An image state outside a dielectric

The image charge is 0.5, and its plane lies β = 2 behind the wall, so v = 0.125/(z + 2). In atomic units H = −½ d²/dz² + V on the continuum z > 0, with a hard wall at 0 and V = −v. Enclose E, the third level.

Bounds are rounded outwards (lower ones down, upper ones up), and coefficients so as to lower each tangent and raise the parabola. Gaps and percentages come from the printed numbers.

Near 0, v ≈ 0.0625 − 0.03125z, and far out v ≈ 0.125/z − 0.25/z². Since V ≥ −0.125/z, the Coulomb level with two nodes, n = 3, gives E ≥ −0.125²/(2·3²) = −1/1152. V is convex in 1/z, so it lies above its tangent at z = 77, −0.000041 − 0.1188/z. Hence E ≥ −0.000041 − 0.1188²/(2·3²) ≥ −0.000826. V is concave in z², so it lies below the parabola −0.000772 + 0.000000004447z² that touches at z = 240. Its frequency is ω = √0.000000008894, so E ≤ −0.000772 + 5.5ω ≤ −0.000253.

Some values, each from the unrounded v:
z | z·v | V | tangent | parabola
4 | 0.0833 | −0.0208 | −0.0297 | −7.72e-4
10 | 0.104 | −0.0104 | −0.0119 | −7.72e-4
30 | 0.117 | −0.00391 | −0.00400 | −7.68e-4
60 | 0.121 | −0.00202 | −0.00202 | −7.56e-4
90 | 0.122 | −0.00136 | −0.00136 | −7.36e-4
100 | 0.123 | −0.00123 | −0.00123 | −7.28e-4
200 | 0.124 | −6.19e-4 | −6.35e-4 | −5.94e-4
300 | 0.124 | −4.14e-4 | −4.37e-4 | −3.72e-4
600 | 0.125 | −2.08e-4 | −2.39e-4 | 8.29e-4

Temple's E ≥ ⟨H⟩ − variance/(ρ − ⟨H⟩) needs a floor ρ under all but three levels. The tangent at z = 130, with n = 4, gives −0.0000144 − 0.1213²/(2·4²) ≥ −0.0004743. That is used as ρ.

Lehmann's and Ritz's bounds from z (1 + αz)exp(−αz), with a geometric sequence of α chosen afresh in each row. The moments (uncertified) are Ritz's, and the variance is that of the mixture with the highest Temple bound. Gaps are relative to the binding at the best upper bound.
functions | first α | ratio | ⟨z⟩ | ⟨v⟩ | variance | lower | upper | gap/binding | seconds, given the α
3 | 0.02 | 2 | 161 | 9.98e-4 | 4.1e-8 | −0.00089 | −0.00068 | 0.29 | 0.01
4 | 0.02 | 2 | 157 | 0.00109 | 2.0e-8 | −0.000787 | −0.000697 | 0.12 | 0.01
5 | 0.02 | 2 | 157 | 0.00110 | 9.9e-9 | −0.000741 | −0.000697 | 0.060 | 0.02
7 | 0.03 | 1.5 | 128 | 0.00136 | 4.6e-10 | −0.0007311 | −0.0007292 | 0.0026 | 0.02
10 | 0.02 | 1.5 | 127 | 0.00137 | 6.8e-11 | −0.00072956 | −0.00072938 | 2.5e-4 | 0.03
14 | 0.02 | 1.3 | 127 | 0.00137 | 3.3e-12 | −0.000729419 | −0.000729405 | 1.9e-5 | 0.04
19 | 0.03 | 1.2 | 127 | 0.00137 | 3.5e-14 | −0.00072940599 | −0.00072940584 | 2.1e-7 | 0.07

So −0.00072940599 ≤ E ≤ −0.00072940584. Half of the variance comes from z < 19 with three functions, and from z < 3.2 with 19. Relative to the binding energy, the earlier lower bounds fall short of the best upper one by 19% (Coulomb) and 13% (tangent). The state is bound by about 19.8 meV, 6.7 nm above the wall on average.

Some low levels:
level | tangent | parabola | lower | upper
1 | −0.00549 | −0.00287 | −0.00485423 | −0.00485416
2 | −0.00175 | −0.000612 | −0.00151363 | −0.00151347
3 | −0.000826 | −0.000253 | −0.00072941 | −0.00072940
4 | −0.0004743 | −0.0001376 | −0.00042807 | −0.00042787
The first two levels' upper bounds give binding energies in the ratio 3.2, against 4 for 1/z.